Magnetization steps of spins 1 on a 10-site fragment of the face-centred cubic lattice

All 10 sites have spin s = 1. H = Σ J Sᵢ·Sⱼ over 19 bonds:
J = 1 on 1–3, 1–4, 2–3, 2–4, 2–5, 2–6, 3–4, 3–6, 4–6, 5–6, 5–7, 5–8, 5–9, 6–9, 7–8, 7–9, 7–10, 8–9, 8–10
Bound the lowest energy E(S) of each total spin. With M the total Sᶻ, which M are provably the ground state's in H − hM?

Bounds on E(S) are rounded outwards (lower ones down, upper ones up), and the largest ε is rounded up. Gaps, steps and percentages come from the printed numbers.

The polarized state has E(10) = 19×1 = 19. A magnon Σ uᵢS⁻ᵢ lowers this by ε if εuᵢ = Σⱼ J sⱼ(uᵢ − uⱼ). Here Σⱼ J sⱼ is 2 on {1,10}, 4 on {2,3,4,7,8,9} and 5 on {5,6}, which leads to ε(ε − 2)(ε − 5)³(ε − 6)(ε⁴ − 15ε³ + 74ε² − 132ε + 56) = 0. The largest ε is the top root of ε⁴ − 15ε³ + 74ε² − 132ε + 56, just under 6.7635. With each spin split into 2s spins 1/2, magnons are bosons whose hard cores and SᶻSᶻ repulsion (J > 0) only raise the energy, so E(10 − k) ≥ 19 − 6.7635k, and ε is the saturation field.

For S = 8, split H − (71/12)M into solvable pieces, whose minima add up to a lower bound. S(A) sums the spins on the sites A, and a ⊗ b → c gives the sizes of two spins and of their sum. M′ is a piece's own M:
  (7/12) S₁·S₃ − (7/6)M′ is least at 1 ⊗ 1 → 1: (7/12)×(−1) − (7/6)×1 = −7/4; likewise S₁·S₄, S₇·S₁₀ and S₈·S₁₀
  (1/3) S₂·S₅ − (2/3)M′ is least at 1 ⊗ 1 → 1: (1/3)×(−1) − (2/3)×1 = −1; likewise S₆·S₉
  (1/6) S₃·S(1,2) − (1/2)M′ is least at 1 ⊗ 2 → 2: (1/6)×(−1) − (1/2)×2 = −7/6; likewise S₄·S(1,2), S₇·S(9,10) and S₈·S(9,10)
  (1/12) S₅·S(2,7) − (1/4)M′ is least at 1 ⊗ 2 → 2: (1/12)×(−1) − (1/4)×2 = −7/12; likewise S₅·S(2,8), S₆·S(3,9) and S₆·S(4,9)
  (1/24) S(2,3,4)² − (1/4)M′ is least at spin 2: (1/24)×6 − (1/4)×2 = −1/4; likewise S(7,8,9)²
  (1/4) S(2,5,6)² − M′ is least at spin 1: (1/4)×2 − 1×1 = −1/2; likewise S(5,6,9)²
  (5/24) S(3,4,6)² − (5/4)M′ is least at spin 2: (5/24)×6 − (5/4)×2 = −5/4; likewise S(5,7,8)²
  (1/4) S(2,3,4,6)² − (3/2)M′ is least at spin 2: (1/4)×6 − (3/2)×2 = −3/2; likewise S(5,7,8,9)²
  (1/4) S(1,2)·S(3,4) − M′ is least at 2 ⊗ 2 → 3: (1/4)×0 − 1×3 = −3; likewise S(7,8)·S(9,10)
Bonds in several pieces get their full J: 7/12 + 1/4 + 1/6 = 1 on 1–3; 1/2 + 1/4 + 1/6 + 1/12 = 1 on 2–3; 1/2 + 1/3 + 2×1/12 = 1 on 2–5; 2×1/2 = 1 on 2–6, 5–6; 1/2 + 5/12 + 1/12 = 1 on 3–4, 3–6 (and bonds equivalent by symmetry). The pieces' fields total 2×7/6 + 1 + 2×1/2 = 13/3 on 1, 10; 3/2 + 2×1 + 2/3 + 2×1/2 + 3×1/4 = 71/12 on 2, 9; 3/2 + 5/4 + 7/6 + 1 + 1/2 + 2×1/4 = 71/12 on 3, 4, 7, 8; 3/2 + 5/4 + 2×1 + 2/3 + 2×1/4 = 71/12 on 5, 6. The field missing on single spins costs at most 2×(19/12)×1 = 19/6. Subtract the squares' s(s+1) terms, 10. The sum is −4×7/4 − 2×1 − 4×7/6 − 4×7/12 − 2×1/4 − 2×1/2 − 2×5/4 − 2×3/2 − 2×3 − 19/6 − 10 = −253/6, so at M = S, E(S) ≥ −253/6 + (71/12)S.

A moment bound minimizes ⟨H⟩ requiring only ⟨O†O⟩ ≥ 0 for spin polynomials O of a given degree (at degree 3, scalars and vectors on connected sites), and that S² acts as S(S+1) in the moments used. From degree 2 it also uses two facts about a sector's lowest state: ⟨[H, Sᵢ·Sⱼ×Sₖ]⟩ = 0, and ⟨[O, [H, O]]⟩ ≥ 0 for O = Σ c Sᵢ·Sⱼ. At S = 8 the sizes are 17 (<0.1 s), 290 (0.2 s) and 1224 (2 s) moments. Certified bounds on E(S), with the pieces retuned for each S:
S | multiplets | magnons ≥ | pieces ≥ | degree 1 ≥ | degree 2 ≥ | degree 3 ≥ | trial ≤
9 | 9 | 12.236 | 11.900 | 3.356 | 12.162 | 12.236 | 12.237
8 | 45 | 5.473 | 5.166 | −1.898 | 6.279 | 6.433 | 6.441
7 | 155 | −1.291 | −0.400 | −6.502 | 1.264 | 1.471 | 1.497
6 | 405 | −8.054 | −5.500 | −10.485 | −3.000 | −2.774 | −2.731
5 | 837 | −14.818 | −9.621 | −13.862 | −6.605 | −6.381 | −6.330
4 | 1398 | −21.581 | −13.273 | −16.644 | −9.590 | −9.383 | −9.329
3 | 1890 | −28.345 | −15.600 | −18.838 | −11.970 | −11.792 | −11.740
2 | 2025 | −35.108 | −17.500 | −20.449 | −13.741 | −13.604 | −13.557
1 | 1585 | −41.872 | −18.750 | −21.494 | −14.887 | −14.795 | −14.768
0 | 603 | −48.635 | −19.000 | −22.001 | −15.405 | −15.356 | −15.353

Relative to the spectrum's width, about 19 + 15.353 = 34.353, the worst gaps to the trial energies are 96.9% for magnons (at S = 0), 12% for pieces (at S = 1), 26% for degree 1 (at S = 9), 0.80% for degree 2 (at S = 5) and 0.16% for degree 3 (at S = 4).

M = S is lowest wherever its trial energy − hS is below the lower bound − hS′ of every other spin S′. That proves these steps below saturation:
  M = 0 between h = 0 and −14.795 + 15.353 = 0.558
  M = 1 between h = −14.768 + 15.356 = 0.588 and −13.604 + 14.768 = 1.164
  M = 2 between h = −13.557 + 14.795 = 1.238 and −11.792 + 13.557 = 1.765
  M = 3 between h = −11.74 + 13.604 = 1.864 and −9.383 + 11.74 = 2.357
  M = 4 between h = −9.329 + 11.792 = 2.463 and −6.381 + 9.329 = 2.948
  M = 5 between h = −6.33 + 9.383 = 3.053 and −2.774 + 6.33 = 3.556
  M = 6 between h = −2.731 + 6.381 = 3.65 and 1.471 + 2.731 = 4.202
  M = 7 between h = 1.497 + 2.774 = 4.271 and 6.433 − 1.497 = 4.936
  M = 8 between h = 6.441 − 1.471 = 4.97 and 12.236 − 6.441 = 5.795
  M = 9 between h = 12.237 − 6.433 = 5.804 and 19 − 12.237 = 6.763
The widest of these, at 9/10 of the full M, spans 14% of the saturation field.